Free energy of the spin-½ transverse-field Ising antiferromagnet on the triangular lattice at T = 3

The infinite triangular lattice has a site at each integer (x,y). Bonds join sites that differ by (1,0), (0,1) or (1,−1). Each site has Pauli matrices X, Y, Z, and H is the sum of XᵢXⱼ over bonds and −2 Zᵢ over sites. Bound f = −T ln tr e^(−H/T) per site.

Bounds are rounded outwards (lower ones down, upper ones up). Gaps and their scale Δ come from the printed numbers, and Δ is rounded up.

Cover the lattice with copies of a tile of N sites. The product of their Gibbs states gives Nf ≤ −T ln tr e^(−H_tile/T) + ⟨cut bonds⟩ (Gibbs–Bogoliubov). For a lower bound, put bonds related by H's symmetries in one class, and divide each coupling in the tile by the share of its class that the tiles keep. H is then the mean of that tiling's symmetric images, and as f is concave in H, Nf is at least the scaled tile's free energy.

The tile 1 = (0,−1), 2 = (0,0), repeated by (1,0) and (0,2), has these levels.
even number of ↓: on ↑↑, ↓↓, [−4, 1; 1, 4] gives −√17, √17
odd number of ↓: on ↑↓, ↓↑, [0, 1; 1, 0] gives −1, 1
The trace is e^(1.37437) + e^(1/3) + e^(−1/3) + e^(−1.3744) ≈ 6.3177, and the cut bonds average zero, so f ≤ −2.7650. Scaling 1–2 by 6 makes the trace e^(2.4037) + e^(2) + e^(−2) + e^(−2.40) ≈ 18.679, so f ≥ −4.3911.

The tile 1 = (0,0), 2 = (1,0), 3 = (0,1), repeated by (3,0) and (1,1), has these levels.
even number of ↓: on ↑↑↑, ↑↓↓, ↓↑↓, ↓↓↑, [−6, 1, 1, 1; 1, 2, 1, 1; 1, 1, 2, 1; 1, 1, 1, 2] gives −1 − 2√7, 1 (×2), −1 + 2√7
odd number of ↓: on ↑↑↓, ↑↓↑, ↓↑↑, ↓↓↓, [−2, 1, 1, 1; 1, −2, 1, 1; 1, 1, −2, 1; 1, 1, 1, 6] gives −3 (×2), 3 − 2√3, 3 + 2√3
The trace is e^(2.09717) + 2e^(1) + e^(0.1547) + 2e^(−1/3) + e^(−1.431) + e^(−2.155) ≈ 16.535, so f ≤ −2.8054. Scaling 1–2, 1–3, 2–3 by 3 makes the trace e^(2.57260) + 2e^(5/3) + 2e^(1/3) + e^(0.0972) + e^(−3.24) + e^(−3.43) ≈ 27.654, so f ≥ −3.3198.

The tile 1 = (0,−1), 2 = (1,−1), 3 = (−1,0), 4 = (0,0), repeated by (2,0) and (0,2), has these levels.
even number of ↓: the characteristic polynomial has the factor E⁴ + 2E³ − 76E² − 178E − 5, and the levels are −8.490, −2.338, −1 (×2), −0.028, 1, 3, 8.857
odd number of ↓: the characteristic polynomial has the factor E⁴ − 2E³ − 48E² + 34E + 271, and the levels are −5.848, −5, −√17, −2.249, 2.838, 3, √17, 7.259
With them unrounded, the trace is e^(2.83) + e^(1.95) + e^(5/3) + e^(1.37) + e^(0.78) + … ≈ 43.55, so f ≤ −2.8304. Scaling 1–2, 1–3, 1–4, 2–4, 3–4 by 12/5 makes the trace e^(3.45) + e^(3.03) + e^(32/15) + e^(1.74) + e^(1.55) + … ≈ 80.77, so f ≥ −3.2938.

These are the bounds from the most compact tiles found, with times that leave out that search.
N | bonds kept | f ≥ | f ≤ | time
2 | 1 of 6 | −4.3911 | −2.7650 | <0.01 s
3 | 3 of 9 | −3.3198 | −2.8054 | <0.01 s
4 | 5 of 12 | −3.2938 | −2.8304 | 0.01 s
5 | 7 of 15 | −3.2330 | −2.8444 | <0.01 s
6 | 9 of 18 | −3.2104 | −2.8539 | 0.01 s
7 | 12 of 21 | −3.1589 | −2.8730 | 0.02 s
8 | 14 of 24 | −3.1477 | −2.8761 | 0.04 s
9 | 16 of 27 | −3.1405 | −2.8786 | 0.1 s
10 | 19 of 30 | −3.1197 | −2.8896 | 0.5 s

Now order the sites by y, then x. Give each a shield, a few earlier sites, and let h be its bonds to earlier sites plus its field. By strong subadditivity, f is at least the mean over sites of ⟨h⟩ − T[S(site and shield) − S(shield)]. Each term alone is at least −T ln λmax(R), where R is e^(−h/T) traced over the site.
(0,0) has the earlier neighbours (−1,0), (1,−1), (0,−1), and R has eigenvalues 2.582 (×6), 3.627 (×2). Its shield then grows by (2,−1), (3,−1).
So −3 ln(3.627) gives f ≥ −3.87. The Markov entropy decomposition instead minimizes that mean over density matrices that agree wherever their images under H's symmetries overlap, with shields grown to k sites. Its gap to the best tiling's f ≤ −2.8896 is given relative to Δ = 0.922, the most that the best lower bound lets f lie below −T ln 2.
k | unknown averages | f ≥ | gap/Δ | time
3 | 27 | −3.0761 | 20% | 0.07 s
4 | 198 | −3.0065 | 13% | 0.4 s
5 | 904 | −3.0009 | 12% | 8 s

These are some uncertified averages in the density matrices that attain those bounds, with a dash where none of them holds the sites.
average | k = 3 | k = 4 | k = 5
⟨XX⟩ on (0,0), (1,0) | −0.212 | −0.181 | −0.178
⟨Z⟩ on (0,0) | 0.502 | 0.519 | 0.521
⟨XX⟩ on (0,0), (2,−1) | 0.771 | 0.235 | 0.201
⟨XX⟩ on (−1,0), (2,−1) | – | −0.311 | −0.031
⟨XX⟩ on (0,−1), (2,−1) | – | −0.372 | −0.454

For comparison, the high-temperature series −T ln 2 − (7/2)T⁻¹ + 2T⁻² + (31/12)T⁻³ is no bound. It is set beside the bounds on f here.
T | k = 4 ≥ | tiles ≤ | series
12 | −8.600 | −8.555 | −8.594
6 | −4.692 | −4.612 | −4.675
3 | −3.007 | −2.889 | −2.928
3/2 | −2.441 | −2.308 | −1.719
3/4 | −2.339 | −2.191 | 4.492